Temple's bound as a function of the coupling for a quadratic-plus-quartic potential in four dimensions

(a) A particle in four dimensions has H = −∇² + V with V = r² + gP and P = r⁴ + 4r² (ħ²/2m = 1). E₀ is its lowest energy. Enclose E₀ by explicit functions of a small g ≥ 0.
(b) As in (a), with V = 4r² + gP.
(c) As in (a), with V = 9r² + gP.

Bounds are rounded outwards (lower ones down, upper ones up). Percentage gaps come from the rounded numbers as printed.

(a) The ground state has no node, so work among radial states. Here ∇²ψ = ψ″ + 3ψ′/r, with weight r³.

At g = 0, φ = e^(−r²/2) has energy 4 and the next level is 8. As P ≥ 0, the next level stays at or above 8. Averaging over the normalized φ², ⟨rⁿ⁺²⟩/⟨rⁿ⟩ = (n + 4)/2, so ⟨r²⟩ = 2, ⟨r⁴⟩ = 6, ⟨r⁶⟩ = 24, ⟨r⁸⟩ = 120, ⟨r¹⁰⟩ = 720, ⟨r¹²⟩ = 5040, ⟨r¹⁴⟩ = 40320 and ⟨r¹⁶⟩ = 362880. Then
  ⟨P⟩ = ⟨r⁴ + 4r²⟩ = 6 + 8 = 14
  ⟨P²⟩ = ⟨r⁸ + 8r⁶ + 16r⁴⟩ = 120 + 192 + 96 = 408
so for g < 2/7, Temple's inequality puts E₀ between η = 4 + 14g and η − 212g²/(4 − 14g).

The state ψ = (1 + gh)φ with h = −r⁴/8 − 7r²/4 + 17/4 has ⟨h⟩ = 0 and cancels the first order, leaving (H − η)ψ = g²Rφ with R = (P − 14)h = −r⁸/8 − 9r⁶/4 − r⁴ + 83r²/2 − 119/2. Here
  ⟨h²⟩ = ⟨r⁸/64 + 7r⁶/16 + 2r⁴ − 119r²/8 + 289/16⟩ = 15/8 + 21/2 + 12 − 119/4 + 289/16 = 203/16
  ⟨R⟩ = ⟨−r⁸/8 − 9r⁶/4 − r⁴ + 83r²/2 − 119/2⟩ = −15 − 54 − 6 + 83 − 119/2 = −103/2
  ⟨hR⟩ = ⟨r¹²/64 + r¹⁰/2 + 113r⁸/32 − 13r⁶ − 1111r⁴/16 + 561r²/2 − 2023/8⟩ = 315/4 + 360 + 1695/4 − 312 − 3333/8 + 561 − 2023/8 = 442
  ⟨R²⟩ = ⟨r¹⁶/64 + 9r¹⁴/16 + 85r¹²/16 − 47r¹⁰/8 − 1367r⁸/8 + 739r⁶/4 + 7365r⁴/4 − 9877r²/2 + 14161/4⟩ = 5670 + 22680 + 26775 − 4230 − 20505 + 4434 + 22095/2 − 9877 + 14161/4 = 158139/4
So the squared norm is N = 1 + 203g²/16, and the form of H − η is q = 442g³ − 103g²/2. With Δ = 4 − 14g, Temple's inequality reads (Δq − g⁴⟨R²⟩)/(ΔN − q) ≤ E₀ − η ≤ q/N while ΔN > q, that is
  (−206g² + 2489g³ − 182891g⁴/4)/(4 − 14g + 409g²/4 − 4957g³/8) ≤ E₀ − η ≤ (442g³ − 103g²/2)/(1 + 203g²/16)
Both sides start with the second-order term −103g²/2.

The earlier formula gives the better lower bound at g = 1/14. At three couplings, the best bounds on E₀ and their gap as a share of the second-order term are
g | lower | upper | numerical (uncertified) | size of that term | gap
1/71 | 4.18783 | 4.18823 | 4.18803 | 0.0102 | 3.9%
1/28 | 4.4378 | 4.4552 | 4.4487 | 0.0657 | 26%
1/14 | 4.639 | 4.905 | 4.828 | 0.263 | 101%

(b) At g = 0, φ = e^(−r²) has energy 8 and the next level is 16. As P ≥ 0, the next level stays at or above 16. Averaging over the normalized φ², ⟨rⁿ⁺²⟩/⟨rⁿ⟩ = (n + 4)/4, so ⟨r²⟩ = 1, ⟨r⁴⟩ = 3/2, ⟨r⁶⟩ = 3, ⟨r⁸⟩ = 15/2, ⟨r¹⁰⟩ = 45/2, ⟨r¹²⟩ = 315/4, ⟨r¹⁴⟩ = 315 and ⟨r¹⁶⟩ = 2835/2. Then
  ⟨P⟩ = ⟨r⁴ + 4r²⟩ = 3/2 + 4 = 11/2
  ⟨P²⟩ = ⟨r⁸ + 8r⁶ + 16r⁴⟩ = 15/2 + 24 + 24 = 111/2
so for g < 16/11, Temple's inequality puts E₀ between η = 8 + 11g/2 and η − (101/4)g²/(8 − 11g/2).

The state ψ = (1 + gh)φ with h = −r⁴/16 − 11r²/16 + 25/32 has ⟨h⟩ = 0 and cancels the first order, leaving (H − η)ψ = g²Rφ with R = (P − 11/2)h = −r⁸/16 − 15r⁶/16 − 13r⁴/8 + 221r²/32 − 275/64. Here
  ⟨h²⟩ = ⟨r⁸/256 + 11r⁶/128 + 3r⁴/8 − 275r²/256 + 625/1024⟩ = 15/512 + 33/128 + 9/16 − 275/256 + 625/1024 = 395/1024
  ⟨R⟩ = ⟨−r⁸/16 − 15r⁶/16 − 13r⁴/8 + 221r²/32 − 275/64⟩ = −15/32 − 45/16 − 39/16 + 221/32 − 275/64 = −199/64
  ⟨hR⟩ = ⟨r¹²/256 + 13r¹⁰/128 + 357r⁸/512 − 3r⁶/64 − 5887r⁴/1024 + 4275r²/512 − 6875/2048⟩ = 315/1024 + 585/256 + 5355/1024 − 9/64 − 17661/2048 + 4275/512 − 6875/2048 = 1037/256
  ⟨R²⟩ = ⟨r¹⁶/256 + 15r¹⁴/128 + 277r¹²/256 + 559r¹⁰/256 − 5003r⁸/512 − 7367r⁶/512 + 63141r⁴/1024 − 60775r²/1024 + 75625/4096⟩ = 2835/512 + 4725/128 + 87255/1024 + 25155/512 − 75045/1024 − 22101/512 + 189423/2048 − 60775/1024 + 75625/4096 = 458523/4096
So the squared norm is N = 1 + 395g²/1024, and the form of H − η is q = 1037g³/256 − 199g²/64. With Δ = 8 − 11g/2, Temple's inequality reads (Δq − g⁴⟨R²⟩)/(ΔN − q) ≤ E₀ − η ≤ q/N while ΔN > q, that is
  (−199g²/8 + 6337g³/128 − 549779g⁴/4096)/(8 − 11g/2 + 793g²/128 − 12641g³/2048) ≤ E₀ − η ≤ (1037g³/256 − 199g²/64)/(1 + 395g²/1024)
Both sides start with the second-order term −199g²/64.

The earlier formula gives the better lower bound at g = 1/2. At three couplings, the best bounds on E₀ and their gap as a share of the second-order term are
g | lower | upper | numerical (uncertified) | size of that term | gap
1/11 | 8.47647 | 8.47742 | 8.47693 | 0.0257 | 3.7%
1/4 | 9.186 | 9.248 | 9.225 | 0.194 | 32%
1/2 | 9.54 | 10.51 | 10.25 | 0.777 | 125%

(c) At g = 0, φ = e^(−3r²/2) has energy 12 and the next level is 24. As P ≥ 0, the next level stays at or above 24. Averaging over the normalized φ², ⟨rⁿ⁺²⟩/⟨rⁿ⟩ = (n + 4)/6, so ⟨r²⟩ = 2/3, ⟨r⁴⟩ = 2/3, ⟨r⁶⟩ = 8/9, ⟨r⁸⟩ = 40/27, ⟨r¹⁰⟩ = 80/27, ⟨r¹²⟩ = 560/81, ⟨r¹⁴⟩ = 4480/243 and ⟨r¹⁶⟩ = 4480/81. Then
  ⟨P⟩ = ⟨r⁴ + 4r²⟩ = 2/3 + 8/3 = 10/3
  ⟨P²⟩ = ⟨r⁸ + 8r⁶ + 16r⁴⟩ = 40/27 + 64/9 + 32/3 = 520/27
so for g < 18/5, Temple's inequality puts E₀ between η = 12 + 10g/3 and η − (220/27)g²/(12 − 10g/3).

The state ψ = (1 + gh)φ with h = −r⁴/24 − 5r²/12 + 11/36 has ⟨h⟩ = 0 and cancels the first order, leaving (H − η)ψ = g²Rφ with R = (P − 10/3)h = −r⁸/24 − 7r⁶/12 − 11r⁴/9 + 47r²/18 − 55/54. Here
  ⟨h²⟩ = ⟨r⁸/576 + 5r⁶/144 + 4r⁴/27 − 55r²/216 + 121/1296⟩ = 5/1944 + 5/162 + 8/81 − 55/324 + 121/1296 = 217/3888
  ⟨R⟩ = ⟨−r⁸/24 − 7r⁶/12 − 11r⁴/9 + 47r²/18 − 55/54⟩ = −5/81 − 14/27 − 22/27 + 47/27 − 55/54 = −109/162
  ⟨hR⟩ = ⟨r¹²/576 + r¹⁰/24 + 9r⁸/32 + 2r⁶/9 − 613r⁴/432 + 11r²/9 − 605/1944⟩ = 35/2916 + 10/81 + 5/12 + 16/81 − 613/648 + 22/27 − 605/1944 = 224/729
  ⟨R²⟩ = ⟨r¹⁶/576 + 7r¹⁴/144 + 191r¹²/432 + 29r¹⁰/24 − 317r⁸/216 − 187r⁶/36 + 9047r⁴/972 − 2585r²/486 + 3025/2916⟩ = 70/729 + 1960/2187 + 6685/2187 + 290/81 − 1585/729 − 374/81 + 9047/1458 − 2585/729 + 3025/2916 = 39665/8748
So the squared norm is N = 1 + 217g²/3888, and the form of H − η is q = 224g³/729 − 109g²/162. With Δ = 12 − 10g/3, Temple's inequality reads (Δq − g⁴⟨R²⟩)/(ΔN − q) ≤ E₀ − η ≤ q/N while ΔN > q, that is
  (−218g²/27 + 1441g³/243 − 48625g⁴/8748)/(12 − 10g/3 + 145g²/108 − 959g³/1944) ≤ E₀ − η ≤ (224g³/729 − 109g²/162)/(1 + 217g²/3888)
Both sides start with the second-order term −109g²/162.

The earlier formula gives the better lower bound at g = 3/2. At three couplings, the best bounds on E₀ and their gap as a share of the second-order term are
g | lower | upper | numerical (uncertified) | size of that term | gap
1/4 | 12.79475 | 12.79622 | 12.79545 | 0.0421 | 3.5%
2/3 | 13.935 | 14.020 | 13.989 | 0.299 | 28%
3/2 | 14.38 | 16.58 | 16.05 | 1.51 | 146%